68 electrons with spin and two valleys in a two-dimensional parabolic dot

N = 68 electrons with spin and two valleys have H = Σ½(pᵢ² + rᵢ²) + ΣV(rᵢⱼ) on ℝ², in oscillator units, with V = 4/r for each of 2278 pair distances r. E is the ground-state energy.

Bounds are rounded outwards (lower ones down, upper ones up), and the constants in the tangent bound in the safe direction. Gaps come from the printed numbers.

Filling shells gives 4 × 1 + 8 × 2 + 12 × 3 + 16 × 4 + 20 × 5 + 8 × 6 = 268 for V = 0, of which 267 is internal. Keeping fractions x of the internal kinetic energy and y of the trap leaves 267√(xy).

Tangent: convexity in r² gives 1/r ≥ 3/(2 × 6.55) − r²/(2 × 6.55³). Over 2278 pairs that uses 68 × 4/6.55³ ≤ 0.9679324 of the trap, so E ≥ 1 + 267√0.0320676 + 13668/6.55, at least 2135.53.

Pairs: give them 0.8 of the kinetic energy and 0.99 of the trap, as 1.6p²/68 + 0.99r²/136 + 4/r each. Its levels are certified to be at least 0.9455 if even and 0.9461 if odd, and the Young diagram [4¹⁷] allows the most even pairs, (2278 − 442)/2 = 918. So E ≥ 1 + 267√(0.2 × 0.01) + 918 × 0.9455 + 1360 × 0.9461 ≥ 2167.60. Giving them everything, as Hall and Post do, yields 2169.24, which is better.

Onsager: centre a countercharge 68 on the centre of mass, ρ = 0, with surface density ∝ √(8.7² − ρ²). In the plane its potential is at least 51π(1 − ρ²/151.38)/8.7, and its self-energy is 1387.2π/8.7. Spreading each electron on a sphere of radius 8.7/√204 costs at most √204/8.7. As field energy is positive, ΣV + 0.97325 × ½Σρᵢ² ≥ 4 × (751.382 − 111.636) up to rounding, so E ≥ 1 + 267√0.02675 + 2558.984, at least 2603.65.

From above, average the C(24, 8) determinants of least quanta at internal frequency Ω. By relative quanta q, with 1/r in units of √(πΩ/2):
q | pairs | ⟨1/r⟩ | product
0 | 664077/2944 | 1 | 225.570
1 | 715985/1472 | 1/2 | 243.201
2 | 897543/2944 | 1/2 | 152.436
3 | 168205/368 | 3/8 | 171.405
4 | 335565/1472 | 3/8 | 85.487
5 | 210315/736 | 5/16 | 89.298
6 | 173691/1472 | 5/16 | 36.874
7 | 43085/368 | 35/128 | 32.014
8 | 102249/2944 | 35/128 | 9.497
9 | 27825/1472 | 63/256 | 4.652
10 | 4851/2944 | 63/256 | 0.406
The sum is 1050.840, so the energy is 1 + 133.5(Ω + 1/Ω) + 5268.131√Ω, and Ω = 0.14 gives E ≤ 2944.42.

Relative to the shift 2944.42 − 268, the gaps are 30% for the tangent, 29% for pairs and 13% for Onsager, so 2603.65 ≤ E ≤ 2944.42.

For other N:
N | free | tangent point | tangent bound | radius | Onsager | Ω | upper
34 | 96 | 5.2 | 665.50 | 6.9 | 764.21 | 0.16 | 913.72
67 | 262 | 6.55 | 2082.50 | 8.65 | 2537.11 | 0.14 | 2871.68
69 | 274 | 6.6 | 2188.31 | 8.75 | 2670.78 | 0.14 | 3017.86
136 | 752 | 8.25 | 6810.00 | 10.95 | 8665.02 | 0.12 | 9436.21